Is there a gap in a qutrit chain with the moves 01 ↔ 22, 02 ↔ 21 and 10 ↔ 20?

Each site of an infinite chain has the states |0⟩, |1⟩, |2⟩, and H = Σhᵢ, where hᵢ acts on 2 consecutive sites as P₁ + P₂ + P₃ + P₄, with orthogonal projectors on
P₁: 3|01⟩ + |22⟩
P₂: 2|02⟩ − |21⟩
P₃: 2|10⟩ − 3|20⟩
P₄: the span of |11⟩, |12⟩
Bound Δ, the infimum of the positive spectrum over all finite defects and domain walls between zero-energy states.

All bounds are rounded outwards (lower ones down, upper ones up). The percentage width comes from the printed bounds, as does the percentage after “at least”, which is rounded down.

Up to period 3, the repeating pattern on which no term acts is 0.

Upper bounds. H maps a finite defect in such patterns only to other shapes and positions of it, and any positive level among these is at least Δ. A search of hundreds of defects for low levels gave this example:
- …000 1 000… reaches more than 1000 shapes. Keeping 3, 10, 40, 200, 1000 of them, always adding the narrowest neighbour (widths up to 2, 5, 20, 100, 500), and minimizing ⟨H²⟩/⟨H⟩, which ignores zero modes, gives Δ ≤ 0.816, 0.689, 0.689, 0.689, 0.689.

On 3 sites, h₁+h₂ splits the strings on which it acts into connected classes:
001 022 212: [[9,3,0], [3,9,−4], [0,−4,12]]/10, characteristic polynomial (x − 1)(25x² − 50x + 18), eigenvalues (5 − √7)/5, 1, (5 + √7)/5
002 021 211: [[4,−2,0], [−2,5,−2], [0,−2,6]]/5, eigenvalues 2/5, 1, 8/5
010 020 210 220: [[157,−60,0,39], [−60,194,−52,0], [0,−52,66,−60], [39,0,−60,103]]/130, characteristic polynomial 338x⁴ − 1352x³ + 1703x² − 702x + 49, eigenvalues 0.0869, 0.643, 1.36, 1.91
011 102 121 202 221: [[247,0,0,0,39], [0,144,−52,−60,0], [0,−52,156,0,0], [0,−60,0,194,−52], [39,0,0,−52,39]]/130, characteristic polynomial (x − 2)(1625x⁴ − 6500x³ + 8255x² − 3510x + 292), eigenvalues 0.109, 0.646, 1.35, 1.89, …
012 101 122 201 222: [[247,0,0,0,39], [0,157,39,−60,0], [0,39,143,0,0], [0,−60,0,207,39], [39,0,0,39,26]]/130, characteristic polynomial (x − 2)(13000x⁴ − 52000x³ + 66170x² − 28340x + 1899), eigenvalues 0.0816, 0.742, 1.26, 1.92, …
100 200: [[4,−6], [−6,9]]/13, eigenvalues 0, 1
110 120: [[17,−6], [−6,22]]/13, eigenvalues 1, 2
111 (and 1 more with this spectrum): 2

A short certificate, checked exactly, is M = 0.08{h₁,h₂} + 0.58{h₂,h₃} + 0.34{h₃,h₄} + 0.4{h₁,h₃} + 0.6{h₂,h₄} + {h₁,h₄} + ΣᵢΣ_P aᵢ(P) Pᵢ ≥ 0, where h = ΣP:
projector | a₁, a₂, a₃, a₄ | 1 − Σa
P₁ | 0.25, 0.35, 0.05, 0.06 | 0.29
P₂ | 0.02, 0.18, 0.43, 0.08 | 0.29
P₃ | 0.01, 0.24, 0.6, −0.14 | 0.29
P₄ | 0.01, 0.45, 0.4, −0.15 | 0.29
The anticommutators have total weight 1 at each distance up to 3, as in H², and farther terms commute and have products ≥ 0. So the translates of M add up to at most H² − 0.29H, and Δ ≥ 0.29.

Lower bounds. Let εₘ be the least nonzero level of m consecutive terms with open ends. Terms more than 1 apart commute, so their products are ≥ 0, and ‖h‖ ≤ 1. Squaring the block and adding its translates, as Knabe did, then gives Δ ≥ (mεₘ − 1)/(m − 1), which no length below makes positive. More flexibly, a semidefinite program makes Σᵢⱼhᵢhⱼ/(m − |i − j|) − γΣhᵢ/m + Y⊗1 − 1⊗Y ≥ 0 on the block, where Y acts on the excited states of m − 1 terms, within each class of strings that they connect. Over all translates Y cancels and only distant products are missing, so H² ≥ γH and Δ ≥ γ.
m | largest matrix | εₘ ≥ | in the class of | unknowns in Y | γ | seconds
2 | 5 | 0.0815 | 012 | 5 | fails (≈ −0.57) | 0.03
3 | 15 | 0.0868 | 0100 | 58 | 0.295 | 0.1
4 | 45 | 0.0868 | 01000 | 411 | 0.401 | 0.3
5 | 135 | 0.0868 | 010000 | 3356 | 0.528 | 10

What mattered at m = 4. Each version of that inequality is limited by a worst block state (uncertified), whose products at distance 0, 1, … add up to about the best γ, in units of its energy. With Y = 0 it has 50, 50, ≈0, ≈0% of its energy on successive terms, whereas Y forces equal shares.
version | % of its energy in the leading parts of h | products by distance | γ
Y = 0 | P₃: 50, P₂: 35, P₁: 15 | 1.000, −1.218, ≈0, ≈0 | none
no products beyond distance 1 | P₁: 46, P₄: 34, P₃: 20, the rest: <1 | 1.000, −1.113 | none
full | P₁: 57, P₄: 29, P₃: 14, the rest: <1 | 1.000, −1.062, 0.395, 0.069 | 0.401

So 0.528 ≤ Δ ≤ 0.689, a width of 23% of the upper bound. The level ε₅ ≤ 0.0869, with 50, 50, ≈0, ≈0, ≈0% of its energy on successive terms, lies at least 83% below Δ: the ends put it inside the bulk gap.